Electron capture from hydrogen (n = 2) into S¹⁵⁺ (n = 19)

An electron in ℝ³ has H = −½Δ − 16/r_A − 1/r_B in atomic units, with A and B fixed R apart. In ξ = (r_A+r_B)/R and η = (r_B−r_A)/R, the level 19xπ of SH¹⁶⁺ has axial angular momentum m = 1, no node in ξ and 17 nodes in η, and 20yπ has one more in η (the names are those of the united atom). How close do their energies E come for 55 ≤ R ≤ 70?

Bounds are rounded outwards (lower ones down, upper ones up). Percentages and the tables' bounds on the gap come from the printed numbers.

A's n = 19 parabolic state with n₁ = 0, n₂ = 17 has E ≈ −0.3546 − 1/R − 969/(32R²) − 968.8/R³, and B's n = 2 state with n₂ = 0 has E ≈ −1/8 − 16/R + 96/R³. To order 1/R these uncertified curves meet at 15/(663/2888) = 65.3, and with all their terms at 62.0. Their combinations have 17 + 0 = 17 or 18 nodes in η.

With E = −2p²/R², 2r_Ar_B(H−E) is the sum of X = −∂(ξ²−1)∂ + 1/(ξ²−1) + p²(ξ²−1) − 17Rξ on ξ > 1 and Y = −∂(1−η²)∂ + 1/(1−η²) + p²(1−η²) − 15Rη on |η| < 1. Both levels use X's lowest eigenvalue α, with Y's 18th or 19th β. Those never coincide, so 19xπ and 20yπ can't cross. As α + β grows with p and vanishes at a level, the level is above a trial energy exactly when α + β > 0 there. On Laguerre and Legendre series, X and Y are diagonal plus a sum of squares. Dropping the squares beyond a cut gives exact floors under α and β, and zeroing the coefficients beyond it gives ceilings.
At R = 60.85 and p = 26.85, 19xπ has α ≤ −972.29 and β ≤ 972.10, so α + β ≤ −0.19, and 20yπ has α ≥ −972.3 and β ≥ 972.9, so α + β ≥ 0.6. In Y, 720.9(1−η²) − 912.8η crests at η = −0.63 with the value 1009.8, 37.7 above 19xπ's β ≈ 972.1, so the electron has to tunnel from B to A.

At 60.85, cuts at N Laguerre and L Legendre terms give:
N | L | 19xπ | 20yπ | apart by at least | time
4 | 35 | [−0.846, −0.380] | [−0.721, −0.354] | overlap | 20 ms
4 | 38 | [−0.583, −0.389] | [−0.516, −0.369] | overlap | 30 ms
4 | 41 | [−0.432, −0.389] | [−0.395, −0.381] | overlap | 30 ms
4 | 45 | [−0.3924, −0.3894] | [−0.3917, −0.3883] | overlap | 30 ms
5 | 49 | [−0.389644, −0.389622] | [−0.388725, −0.388702] | 0.000897 | 40 ms
6 | 53 | [−0.389626, −0.389625] | [−0.388706, −0.388704] | 0.000919 | 40 ms

From 55 to 70 the two trade places. The last column has each one's probability (uncertified) of being on B's side of the crest in Y's potential.
R | 19xπ | 20yπ | gap ≤ | on B
55 | [−0.418, −0.417] | [−0.399, −0.398] | 0.020 | 0.97, 0.05
60 | [−0.3931, −0.3930] | [−0.3903, −0.3902] | 0.0029 | 0.95, 0.05
60.6 | [−0.3905, −0.3904] | [−0.3893, −0.3892] | 0.0013 | 0.78, 0.22
60.85 | [−0.3896254, −0.3896253] | [−0.3887049, −0.3887048] | 0.000921 | 0.44, 0.55
61.1 | [−0.3891, −0.3890] | [−0.3879, −0.3878] | 0.0013 | 0.14, 0.86
61.5 | [−0.3885, −0.3884] | [−0.3863, −0.3862] | 0.0023 | 0.03, 0.97
70 | [−0.381, −0.380] | [−0.355, −0.354] | 0.027 | <0.01, >0.99

A table says nothing between its rows, but the product RE falls as R grows, by the virial theorem. So on a stretch [x, y] the gap is at least (y × 20yπ's floor at y − x × 19xπ's ceiling at x)/y. For instance,
on [65.7, 70], (65.7×0.383 − 70×0.355)/70 ≥ 0.00447;
on [63.5, 65.7], (63.5×0.386 − 65.7×0.37)/65.7 ≥ 0.00307;
on [62.3, 63.5], (62.3×0.3874 − 63.5×0.378)/63.5 ≥ 0.00207;
on [60.891, 60.99], (60.891×0.38951 − 60.99×0.38826)/60.99 ≥ 0.000617;
on [60.8, 60.891], (60.8×0.38977 − 60.891×0.38859)/60.891 ≥ 0.000597;
on [60.7, 60.8], (60.7×0.3901 − 60.8×0.38885)/60.8 ≥ 0.000608;
on [56.3, 58.7], (56.3×0.4109 − 58.7×0.3922)/58.7 ≥ 0.00190;
on [55, 56.3], (55×0.417 − 56.3×0.397)/56.3 ≥ 0.0103.
16 stretches prove a gap of at least 0.000500, 31 stretches (1.6 s) prove 0.000850, and 57 stretches (3.1 s) prove 0.000905. So the least gap is in [0.000905, 0.000921], which fixes it to 1.8%; its top end is 0.74% of hydrogen's n = 2 binding energy.

The slopes of the two series differ by 15/R² − 60.6/R³ − 3194/R⁴ = 0.00354 at R = 60.9. With that, Landau–Zener theory (no bound) gives even odds of capture in one passage at the radial speed π(0.000921)²/(2 ln 2 × 0.00354) = 0.00054.